A four-state model of the dipole moment μ_y of sulfine, bounded by hand

Sulfine, H₂CSO, has a symmetric H₂C–S unit in the yz plane, with z pointing from C to S, and O turned about z by τ from the +y side. It has C–H = 1.09 Å, C–S = 1.62 Å, S–O = 1.50 Å, ∠HCS = 119°, ∠CSO = 114° and τ = 0°. Take the Coulomb Hamiltonian Ĥ of 18 electrons (14 more are frozen) in 11 orbitals: 7a′² 8a′² 9a′² 10a′² 11a′² 2a″² 12a′² 13a′² 3a″² of Hartree–Fock (RHF) in cc-pVDZ, and the lowest 2 of the 5 virtual combinations closest to the STO-3G space. A is the dipole moment μ_y, Σqy over all charges q, about the centre of nuclear charge (in D).

Keep only the RHF determinant Φ and the normalized parts 3a″² → 4a″² of ĤΦ, 3a″ → 4a″ of AΦ and 2a″² → 4a″² of ĤΦ. In that order, rounding defines a finite model. With rows separated by semicolons, the energy above Φ's, in 0.01 Eh, is
H = [0, 11, 0, 7; 11, 54, 6, 13; 0, 6, 35, 7; 7, 13, 7, 96],
and A = −2.82 + 0.1B, with
B = [0, 0, 17, 0; 0, 32, 17, 0; 17, 17, 16, 0; 0, 0, 0, 49].
Enclose ⟨B⟩ in the lowest eigenvector ψ of H, whose eigenvalue is E₀. Bounds are rounded outwards.

The bounds on s² and 2sΔ, and the second proof's energy U, are rounded up before they are used. Widths and the percentage come from the printed numbers.

Without its first row and column, H has Gershgorin discs that start at 54 − 6 − 13 = 35, 35 − 6 − 7 = 22 and 96 − 13 − 7 = 76. By interlacing, its second eigenvalue is at least β = 22. The discs of B give −18 ≤ B ≤ 50. A trial vector with mean energy U and variance σ² is within an angle of ψ whose sine s obeys s² ≤ σ²/(σ² + (β − U)²). If B has mean b and variance Δ² in it, splitting ψ along and across it gives b − 2sΔ − s²(b + 18) ≤ ⟨B⟩ ≤ b + 2sΔ + s²(50 − b).

Φ itself has U = b = 0, σ² = 11² + 7² = 170 and Δ² = 17² = 289. So s² ≤ 170/(170 + 22²) ≈ 0.260, 2sΔ ≤ 17.4, and ⟨B⟩ lies in [−23, 31].

First-order perturbation theory gives (1, −11/54, 0/35, −7/96), and 20 times that rounds to v = (20, −4, 0, −1). Then v·v = 417, Hv = (−51, −9, −31, −8) and Bv = (0, −128, 272, −49), so U = −976/417 ≈ −2.34053, σ² = 3707/417 − U² ≈ 3.4116, b = 561/417 ≈ 1.345 and Δ² = 92769/417 − b² ≈ 220.7. So s² ≤ 3.4116/(3.4116 + 24.341²) ≈ 0.00573, 2sΔ ≤ 2.25, and ⟨B⟩ lies in [−1.1, 3.9].

Correcting each entry but the first by its residual over H_ii − U gives (20, −4 + 18.4/56.3, 31/37.3, −1 + 10.3/98.3), and 5 times that rounds to v = (100, −18, 4, −4). Then v·v = 10356, Hv = (−226, 100, 4, 110) and Bv = (68, −508, 1458, −196), so U = −24824/10356 ≈ −2.39706, σ² = 73192/10356 − U² ≈ 1.3217, b = 22560/10356 ≈ 2.178 and Δ² = 2426868/10356 − b² ≈ 229.6. So s² ≤ 1.3217/(1.3217 + 24.397²) ≈ 0.00222, 2sΔ ≤ 1.43, and ⟨B⟩ lies in [0.7, 3.8].

A second proof needs no gap. If H + λB − L is positive, its mean in ψ gives λ⟨B⟩ ≥ L − E₀ ≥ L − U, with U = −2.397 from the last v. Each L is just under the lowest eigenvalue of H + λB, found numerically, at the best of 12 round λ of each sign. For λ = 0.05 and L = −2.313 that matrix is [2.313, 11, 0.85, 7; 11, 57.913, 6.85, 13; 0.85, 6.85, 38.113, 7; 7, 13, 7, 100.763]. Eliminating from the last row up, exactly but shown rounded, leaves [1.8267, 10.0969, 0.3637; 10.0969, 56.2358, 5.9469; 0.3637, 5.9469, 37.6267], then [1.8232, 10.0394; 10.0394, 55.2959], and finally 1.8232 − 10.0394²/55.2959 ≈ 0.0005. All pivots are positive, so ⟨B⟩ ≥ (−2.313 + 2.397)/0.05 = 1.68.

For λ = −0.05 and L = −2.54 that matrix is [2.54, 11, −0.85, 7; 11, 54.94, 5.15, 13; −0.85, 5.15, 36.74, 7; 7, 13, 7, 96.09]. Eliminating from the last row up, exactly but shown rounded, leaves [2.0301, 10.053, −1.3599; 10.053, 53.1812, 4.203; −1.3599, 4.203, 36.2301], then [1.979, 10.2107; 10.2107, 52.6937], and finally 1.979 − 10.2107²/52.6937 ≈ 0.0004. All pivots are positive, so ⟨B⟩ ≤ (−2.54 + 2.397)/(−0.05) = 2.86.

The second proof's interval is 2.6 times narrower than the first proof's best. Together they put ⟨B⟩ in [1.68, 2.86], and this model's ⟨A⟩ in [−2.652, −2.534] D. Diagonalization (uncertified) gives E₀ = −2.410, a second eigenvalue of 33.3 against β = 22, and ⟨B⟩ = 2.269, of whose size the width is 52%. With all ¹A′ states of these orbitals, ⟨A⟩ would be −2.44; the bounds cover neither the truncation nor the rounding.